A bulk donor with Weyl spin–orbit coupling, in a Zeeman field

In effective atomic units, H = ½p² + σ·p − ½σ_z − 1/r, with Pauli matrices σ. Enclose E, the lowest level with J_z = L_z + σ_z/2 = −1/2, in the 3D continuum.

Bounds are rounded outwards (lower ones down, upper ones up). Gaps and percentages come from the printed numbers.

Without the attraction, H₀ has the lowest band ½p² − √(p_x² + p_y² + (p_z − 0.5)²). At its minimum the spin lies along the field, and the energy is E₀ = −1²/2 − 0.5 = −1.

Absorbing the coupling into a matrix gauge field costs at most (1 + 1 + 1)/2, so the diamagnetic inequality gives E ≥ −0.5 − 1.5 − 0.5 = −2.5. Giving 0.245p² to the attraction puts its lowest level in this sector, n = 1, at −0.5/0.49. Then the band of H₀ − 0.245p² starts at −1²/1.02 − 0.5 = −151/102. Together, E ≥ −2.5009. From above, the trial function e^(−λr) with nℓ, m, spin = 1s, 0, ↓ has ⟨H⟩ = 0.5λ² − λ + 0.5, and λ = 1 gives E ≤ 0.

To prove E ≥ ε, show that H − ε has no negative eigenvalue. For a share t of the kinetic energy, write H − ε = [t(p² + λ²)/2 − 1/r] + W. The bracket is diagonal in the Sturmians, which are Coulomb functions with the common exponent λ and ⟨1/r⟩ = 1, here times i^ℓ. Its entries are tλn − 1, with n = radial nodes + ℓ + 1, so only the first few are negative. If W ≥ 0, then W ≥ WP(PWP)⁻¹PW for any projector P (Aronszajn), and with P on a few Sturmians that leaves a finite matrix. For one function φ, with w = ⟨s, Wφ⟩ on each Sturmian s, the determinant changes sign, so that one negative eigenvalue is lifted, if ⟨φ, Wφ⟩ + Σw²/(tλn − 1) < 0. Sturmians left out of a table have w = 0.

Take t = 0.43, λ = 1.5 and ε = −1.89. Then the band of H₀ − 0.215p² starts at −1²/1.14 − 0.5 = −157/114. That is at least ε + tλ²/2 = −1.40625, so W ≥ 0. For the single Sturmian φ with nℓ, m, spin = 1s, 0, ↓,
  Wφ = [0.855/r + 0.765 + σ·p − ½σ_z]φ.
The table has each operator's element between s and φ at λ = 1. By scaling, w is their sum with the weights 0.765/1.5 = 0.51, 1 and −0.5/1.5 ≈ −0.33333, plus 0.855 for s = φ.
s (nℓ, m, spin) | overlap | σ·p | σ_z | w | tλn − 1 | w²/(tλn − 1)
1s, 0, ↓ | 1 | 0 | −1 | 1.6983 | −0.355 | −8.1246
2s, 0, ↓ | −√2/2 | 0 | √2/2 | −0.59632 | 0.29 | 1.2262
2p, 0, ↓ | 0 | −√2/2 | 0 | −0.70711 | 0.29 | 1.7242
2p, −1, ↑ | 0 | 1 | 0 | 1.0000 | 0.29 | 3.4483
The last column and ⟨φ, Wφ⟩ = 1.6983 add up to −0.028 < 0. That lifts the bracket's only negative entry, so E ≥ −1.89.

Now P takes all Sturmians with n ≤ N. The upper bound is Rayleigh–Ritz's in the same shells, with its own λ, and both are checked in interval arithmetic.
N | functions | λ | t | lower | upper | gap/binding | seconds, given λ
1 | 1 | 1.6 | 0.41 | −1.88 | 0.0 | 5.0 | 0.009
2 | 4 | 1.6 | 0.29 | −1.58 | −1.21 | 0.99 | 0.009
3 | 9 | 1.6 | 0.23 | −1.444 | −1.334 | 0.29 | 0.009
5 | 25 | 1.6 | 0.198 | −1.3777 | −1.3708 | 0.018 | 0.01
7 | 49 | 1.6 | 0.196 | −1.37349 | −1.37313 | 9.6e-4 | 0.02
10 | 100 | 1.2 | 0.26 | −1.3732801 | −1.3732761 | 1.1e-5 | 0.02
14 | 196 | 1.5 | 0.21 | −1.3732778395 | −1.3732778319 | 2.0e-8 | 0.04
The binding energy obeys 0.3732778319 ≤ E₀ − E ≤ 0.3732778395, and relative gaps use its lower end. The earlier lower bounds fall short of the best upper one by 302% (diamagnetic inequality), 302% (shared kinetic energy) and 138% (one-function projection).

Perturbation theory from −1/2 adds 0.5 at first order, and −1.5 (ℓ = 1) at second order. Its total, −1.500, is below the best lower bound by 34% of the binding energy.

Keeping only the lowest angular momenta, at N = 10 and the same λ, with t searched afresh:
max ℓ | its weight in ψ at N = 14 (uncertified) | lower | upper
0 | 0.2755 | −1.92 | 0.0
1 | 0.5230 | −1.55 | −1.26
2 | 0.1677 | −1.414 | −1.356
3 | 0.0294 | −1.3775 | −1.3709
4 | 0.0039 | −1.37366 | −1.37298

The best Ritz function's moments (uncertified), with the first trial's in brackets, are ⟨1/r⟩ ≈ 0.911 (1.00), ⟨r⟩ ≈ 1.61 (1.50), ⟨σ·p⟩ ≈ −1.41 (0) and ⟨σ_z⟩ ≈ 0.428 (−1.00).

Other levels, bounded the same way:
sector | level | lower | upper | level − E ≥ | ≤
J_z = 1/2 | 1 | −1.75506 | −1.75505 | −0.38179 | −0.38177
J_z = 3/2 | 1 | −1.25430 | −1.25427 | 0.11897 | 0.11901
J_z = −3/2 | 1 | −1.14260 | −1.14259 | 0.23067 | 0.23069

Varying a factor on the coupling:
factor | E₀ | binding at least | at most
0.3 | −0.545 | 0.15083 | 0.15084
0.7 | −0.745 | 0.25842 | 0.25843
1 | −1 | 0.37327 | 0.37328
1.4 | −1.48 | 0.54226 | 0.54229